Density-matrix bounds for quartet AlSi as its bond stretches, (7e, 8o)

The bond length is set to r = 2.1, 2.42, 2.9, 3.5, 4.1, 4.8 and 6 Å. At each point H is the Coulomb Hamiltonian of 7 electrons in the 8 natural orbitals of a ⁴A₂ CASSCF/cc-pVTZ solution, with 10 inner orbitals (6 a₁, 2 b₁, 2 b₂) kept full. This finite model is defined by its integrals in double precision, and its lower bounds say nothing about the continuum.

Orbitals at 2.42 Å (C2v labels; main atomic weights):
1 (a₁): σ; Si 3s 65%, Al 3s 22%
2 (a₁): mixed σ; Al 3s 60%, Si 3s 19%
3 (a₁): σ; Si 3p 53%, Al 3p 33%
4 (b₁), 5 (b₂): π; Si 3p 75%, Al 3p 24%
6 (b₁), 7 (b₂): π*; Al 3p 73%, Si 3p 24%
8 (a₁): σ*; Al 3p 35%, Si 3p 26%, non-valence 22%

E(r) is H's lowest quartet eigenvalue, in millihartree (mEh) from −530.789 hartree. The correlation energy will mean its depth below Φ, the high-spin determinant of these orbitals with most weight in that state. How do the lower bounds hold up along this path, and what do they prove about its shape?

Energy bounds are rounded outwards (lower ones down, upper ones up). The gaps and percentages that follow come from the printed numbers, and are rounded up where marked ≤.

⟨H⟩ is linear in the one- and two-electron density matrices (the moments), so its minimum under conditions that every state obeys is a lower bound, here certified in interval arithmetic. The minimizing moments are called the optimum. With annihilators a, occupations n = a†a and their total N, ⟨B†B⟩ ≥ 0 for any linear combination B of monomials aa (D), a†a† (Q) or a†a (G). For aaa (T1) or a†aa (T2), the three-electron terms cancel in ⟨B†B + BB†⟩ ≥ 0. With S_z = S = 3/2, the sum rules are ⟨X(N↑ − 5)⟩ = ⟨X(N↓ − 2)⟩ = ⟨XS₊⟩ = 0 for X = 1 or a†a.

Full CI gives the trial state Ψ (⁴A₂), which is numerically exact, so the gaps below are the lower bounds' own slack.
r | natural occupations | weight of Φ | correlation energy | E ≤
2.1 Å | 1.98 1.92 1.02 0.99 0.99 0.04 0.04 0.02 | 0.92 | 52.8 | −28.326
2.42 Å | 1.98 1.90 1.01 0.99 0.99 0.05 0.05 0.03 | 0.91 | 54.0 | −54.251
2.9 Å | 1.97 1.90 1.00 0.99 0.99 0.06 0.06 0.04 | 0.91 | 51.0 | −40.092
3.5 Å | 1.97 1.90 0.99 0.99 0.98 0.06 0.06 0.05 | 0.90 | 48.1 | −9.038
4.1 Å | 1.96 1.91 1.00 1.00 0.99 0.05 0.05 0.04 | 0.92 | 41.0 | 11.615
4.8 Å | 1.96 1.91 1.00 1.00 0.99 0.05 0.05 0.04 | 0.92 | 39.7 | 19.347
6 Å | 1.96 1.91 1.00 1.00 0.99 0.05 0.05 0.04 | 0.92 | 39.7 | 22.535

Lower bounds, with each gap as a share of the correlation energy:
r | DQ | DQG | DQG+T1 | DQG+T1+T2
2.1 Å | −253 (426%) | −36.12 (15%) | −32.01 (7.0%) | −28.533 (0.39%)
2.42 Å | −361 (568%) | −63.50 (17%) | −58.64 (8.1%) | −54.606 (0.66%)
2.9 Å | −439 (782%) | −49.35 (18%) | −44.11 (7.9%) | −40.491 (0.78%)
3.5 Å | −528 (1079%) | −16.99 (17%) | −12.14 (6.4%) | −9.290 (0.52%)
4.1 Å | −608 (1511%) | 9.21 (5.9%) | 10.882 (1.8%) | 11.577 (0.093%)
4.8 Å | −639 (1658%) | 18.531 (2.1%) | 19.234 (0.28%) | 19.343 (0.010%)
6 Å | −738 (1916%) | 22.115 (1.1%) | 22.520 (0.038%) | 22.533 (≤ 0.0051%)
mean seconds | 0.5 | 0.8 | 1.4 | 9.6

Next is the DQG optimum, uncertified. An eigenvalue is the least value of a condition's mean square over B with coefficients of norm 1 (– if above −10⁻⁵).
r | DQG gap | largest difference from Ψ's occupations | T1 eigenvalue | T2 eigenvalue | gap closed by T1
2.1 Å | 7.794 | 0.028 | −0.014 | −0.017 | 53%
2.42 Å | 9.249 | 0.032 | −0.015 | −0.020 | 53%
2.9 Å | 9.258 | 0.030 | −0.014 | −0.024 | 57%
3.5 Å | 7.952 | 0.034 | −0.020 | −0.027 | 61%
4.1 Å | 2.405 | 0.016 | −0.0085 | −0.013 | 70%
4.8 Å | 0.816 | 0.0084 | −0.0038 | −0.0076 | 86%
6 Å | 0.420 | 0.0062 | −0.014 | −0.021 | 96%

At 2.42 Å, Ψ has the leading weights |22111000⟩ 0.907, |21201100⟩ 0.012, |21210010⟩ 0.012 (digits are occupations of that point's natural orbitals, in order). The DQG optimum violates T2, for example on orbitals 1 [σ], 2 [mixed σ] and 8 [σ*]. For B = a†₂↑a₈↑a₁↓ (braces are anticommutators), {B†, B} = n₁↓(1−n₂↑)n₈↑ + (1−n₁↓)n₂↑(1−n₈↑) = n₂↑ − n₁↓n₂↑ + n₁↓n₈↑ − n₂↑n₈↑ has the mean 0.008 in Ψ, but −0.004 in that optimum. Alone, this inequality gives E ≥ −63.41, closing 1.0% of the gap.

That optimum also violates T1, for example on orbitals 1 [σ] and 6, 7 [π*]. For B = a₇↑a₆↑a₁↓, {B†, B} = n₁↓n₆↑n₇↑ + (1−n₁↓)(1−n₆↑)(1−n₇↑) = 1 − n₁↓ − n₆↑ − n₇↑ + n₁↓n₆↑ + n₁↓n₇↑ + n₆↑n₇↑ has the mean 0.013 in Ψ, but −0.006 in that optimum. Alone, this inequality gives E ≥ −63.46, closing 0.4% of the gap.

At 2.9 Å, where the DQG gap is largest in mEh, Ψ has the leading weights |22111000⟩ 0.906, |20111020⟩ 0.014, |20111200⟩ 0.014. The DQG optimum violates T1, for example on orbitals 2 [σ on Al], 4, 5 [π] and 6, 7 [π*]. Take B₁ = a₅↑a₄↑a₂↑ and B₂ = a₇↑a₆↑a₂↑.
rounded mean of | Ψ | DQG
{B₁†, B₁} = n₂↑n₄↑n₅↑ + (1−n₂↑)(1−n₄↑)(1−n₅↑) = 1 − n₂↑ − n₄↑ − n₅↑ + n₂↑n₄↑ + n₂↑n₅↑ + n₄↑n₅↑ | 0.928 | 0.915
{B₂†, B₂} = n₂↑n₆↑n₇↑ + (1−n₂↑)(1−n₆↑)(1−n₇↑) | 0.007 | 0.000
{B₁†, B₂} = [n₂↑ + (1−n₂↑)]a†₄↑a†₅↑a₇↑a₆↑ = a†₄↑a†₅↑a₇↑a₆↑ | 0.049 | 0.083
In the last column B₂ has a mean square of about zero, which by Cauchy–Schwarz leaves no room for such a cross term. For B = B₁ − 7B₂, ⟨B†B + BB†⟩ = 0.915 + 49×0.000 − 14×0.083 = −0.247, against 0.585 in Ψ. Alone, this 2×2 block gives E ≥ −49.24, closing 1.2% of the gap.

That optimum also violates T2, for example on orbitals 4, 5 [π] and 6, 7 [π*]. Take B₁ = a†₄↓a₅↑a₄↑ and B₂ = a†₄↓a₇↑a₆↑.
rounded mean of | Ψ | DQG
{B₁†, B₁} = n₄↑(1−n₄↓)n₅↑ + (1−n₄↑)n₄↓(1−n₅↑) = n₄↓ − n₄↑n₄↓ + n₄↑n₅↑ − n₄↓n₅↑ | 0.962 | 0.947
{B₂†, B₂} = (1−n₄↓)n₆↑n₇↑ + n₄↓(1−n₆↑)(1−n₇↑) | 0.007 | 0.000
{B₁†, B₂} = [(1−n₄↓) + n₄↓]a†₄↑a†₅↑a₇↑a₆↑ = a†₄↑a†₅↑a₇↑a₆↑ | 0.049 | 0.083
In the last column B₂ has a mean square of about zero, which by Cauchy–Schwarz leaves no room for such a cross term. For B = B₁ − 8B₂, ⟨B†B + BB†⟩ = 0.947 + 64×0.000 − 16×0.083 = −0.381, against 0.626 in Ψ. Alone, this 2×2 block gives E ≥ −49.30, closing 0.5% of the gap.

At 6 Å, Ψ has the leading weights |22111000⟩ 0.925, |20111200⟩ 0.020, |20111020⟩ 0.020. The DQG optimum violates T1, for example on orbitals 2 [Al 3sσ], 6, 7 [Al 3pπ] and 8 [Si 3p]. Take B₁ = a₈↑a₆↓a₆↑, B₂ = a₈↑a₇↓a₇↑ and B₃ = a₈↑a₂↓a₂↑.
rounded mean of | Ψ | DQG
{B₁†, B₁} = n₆↑n₆↓n₈↑ + (1−n₆↑)(1−n₆↓)(1−n₈↑) = 1 − n₆↑ − n₆↓ − n₈↑ + n₆↑n₆↓ + n₆↑n₈↑ + n₆↓n₈↑ | 0.949 | 0.969
{B₂†, B₂} = n₇↑n₇↓n₈↑ + (1−n₇↑)(1−n₇↓)(1−n₈↑) | 0.949 | 0.965
{B₃†, B₃} = n₂↑n₂↓n₈↑ + (1−n₂↑)(1−n₂↓)(1−n₈↑) | 0.067 | 0.030
{B₁†, B₂} = [n₈↑ + (1−n₈↑)]a†₆↑a†₆↓a₇↓a₇↑ = a†₆↑a†₆↓a₇↓a₇↑ | 0.024 | 0.025
{B₁†, B₃} = [n₈↑ + (1−n₈↑)]a†₆↑a†₆↓a₂↓a₂↑ = a†₆↑a†₆↓a₂↓a₂↑ | −0.140 | −0.143
{B₂†, B₃} = [n₈↑ + (1−n₈↑)]a†₇↑a†₇↓a₂↓a₂↑ = a†₇↑a†₇↓a₂↓a₂↑ | −0.140 | −0.143
For B = B₁ + B₂ + 6B₃, the last column gives ⟨B†B + BB†⟩ = 0.969 + 0.965 + 36×0.030 + 2×0.025 − 12×0.143 − 12×0.143 = −0.368, against 0.998 in Ψ. Alone, this 3×3 block gains next to nothing.

One point's lower bound and another's upper bound enclose E(6 Å) − E(2.42 Å), which the trial energies put at 76.786.
conditions | at least | at most | width over that
DQG | 22.115 − (−54.251) = 76.366 | 22.535 − (−63.50) = 86.035 | 13%
DQG+T1 | 22.520 − (−54.251) = 76.771 | 22.535 − (−58.64) = 81.175 | 5.7%
DQG+T1+T2 | 22.533 − (−54.251) = 76.784 | 22.535 − (−54.606) = 77.141 | 0.46%
DQG proves that 2.42 Å is the lowest of these points in this orbital space, whereas DQ cannot rule out 2.1 Å, 2.9 Å, 3.5 Å, 4.1 Å, 4.8 Å or 6 Å.